Gap of an XYZ ferromagnet at its factorizing field on the square–octagon lattice

Spins ½ sit on the square–octagon lattice (each site has 2 square bonds and 1 linking bond). H sums a term h over the bonds: P + Q on square bonds and (1/2)P + (1/2)Q on linking bonds, where P projects on |↑↑⟩ − 3|↓↓⟩ and Q on the singlet. Bound the least nonzero level Δ in the limit of large tori.

All bounds are rounded outwards (lower ones down, upper ones up). The percentage width comes from the printed bounds.

In Pauli matrices, h = 1/2 − (2/5)XX′ − (1/10)YY′ − (1/5)(Z + Z′) on square bonds and h = 1/4 − (1/5)XX′ − (1/20)YY′ − (1/10)(Z + Z′) on linking bonds. The two uniform products of |↑⟩ ± (√3/3)|↓⟩ have zero energy, and overlap by 1/2 per site. This H also governs the second moments of a random circuit of Haar gates on sites of dimension 2.

Upper bounds. Call one ground state's spin 0 and the orthogonal spin 1. Then h on square bonds gives 01 the energy 4/5 and 11 the energy 2/5, with amplitude −1/5 for 01 ↔ 10 and −√3/5 for 01 ↔ 11; h on linking bonds gives 01 the energy 2/5 and 11 the energy 1/5, with amplitude −1/10 for 01 ↔ 10 and −√3/10 for 01 ↔ 11. Waves of a few flips become orthogonal to both ground states on large tori. One flip spread evenly over all sites costs 2 × 3/5 + 1 × 3/10 = 3/2. The normalized uniform waves of one flip, two on square bonds and two on linking bonds have the matrix [[3/2,−2√3/5,−√6/10], [−2√3/5,14/5,0], [−√6/10,0,17/5]], whose lowest level gives Δ ≤ 1.18. Bloch waves of all configurations within 1, 2, 3, 4, 5 moves of one flip (10, 32, 113, 429, 1673 per cell, 0.5 s) give 1.18, 1.06, 0.947, 0.929, 0.925, and 38.5% of the best one's weight is on single flips.

Lower bounds come from H² ≥ γH. In H², products of disjoint bonds are ≥ 0, and adjacent ones obey {h,h′} ≥ −c(h + h′), with c set by the worse parity sector of three spins:
linking then square, on ↑↑↑, ↓↓↑, ↓↑↓, ↑↓↓: h + h′ = [[3,−3,0,−6], [−3,19,−10,0], [0,−10,15,−5], [−6,0,−5,23]]/20, {h,h′} = [[1,−9,15,−9], [−9,45,−35,17], [15,−35,25,−35], [−9,17,−35,45]]/100, c = √2/5 ≤ 0.283
square then square, on ↑↑↑, ↓↓↑, ↓↑↓, ↑↓↓: h + h′ = [[2,−3,0,−3], [−3,14,−5,0], [0,−5,10,−5], [−3,0,−5,14]]/10, {h,h′} = [[1,−9,15,−9], [−9,45,−35,17], [15,−35,25,−35], [−9,17,−35,45]]/50, c = 2/5
Also h² = h on square bonds and h² = (1/2)h on linking bonds. So the weakest bonds, the linking ones, are left with γ = 1/2 − 4 × 0.283 ≈ −0.63, which proves nothing.

Knabe's argument squares the star of bonds at each site, which counts each adjacent pair once and each h² twice. The star of 3 has gap ≥ 0.363 (a root of 2500x⁴ − 12500x³ + 20675x² − 12625x + 2414). Then the weakest bonds, the square ones, are left with γ = 0.363 + 0.363 − 1 ≈ −0.27, which proves nothing.
The squares of bonds have gap (10 − 4√2)/5 ≥ 0.868. Square each instead, correct the count of h², and pay c for the adjacent pairs left over. Then the weakest bonds, the linking ones, are left with γ = 1/2 − 4 × 0.283 ≈ −0.63, which proves nothing.

A semidefinite program instead splits H² − γH, sharing out its nearby products and each P and Q among clusters so that every cluster's operator is ≥ 0:
clusters added | shapes so far | unknown weights | Δ ≥ | seconds
three connected sites | 2 | 6 | fails (≈ −0.46) | 0.01
a site with its neighbours and all their mutual bonds | 3 | 12 | 0.0805 | 0.02
loops of 4 and 8 sites | 5 | 26 | 0.342 | 0.6
all connected sets of 4 | 8 | 47 | 0.342 | 0.6
all connected sets of 5 | 15 | 133 | 0.390 | 0.8
Without the products of disjoint bonds, the last row would give 0.0982.

So 0.390 ≤ Δ ≤ 0.925, a width of 58% of the upper bound.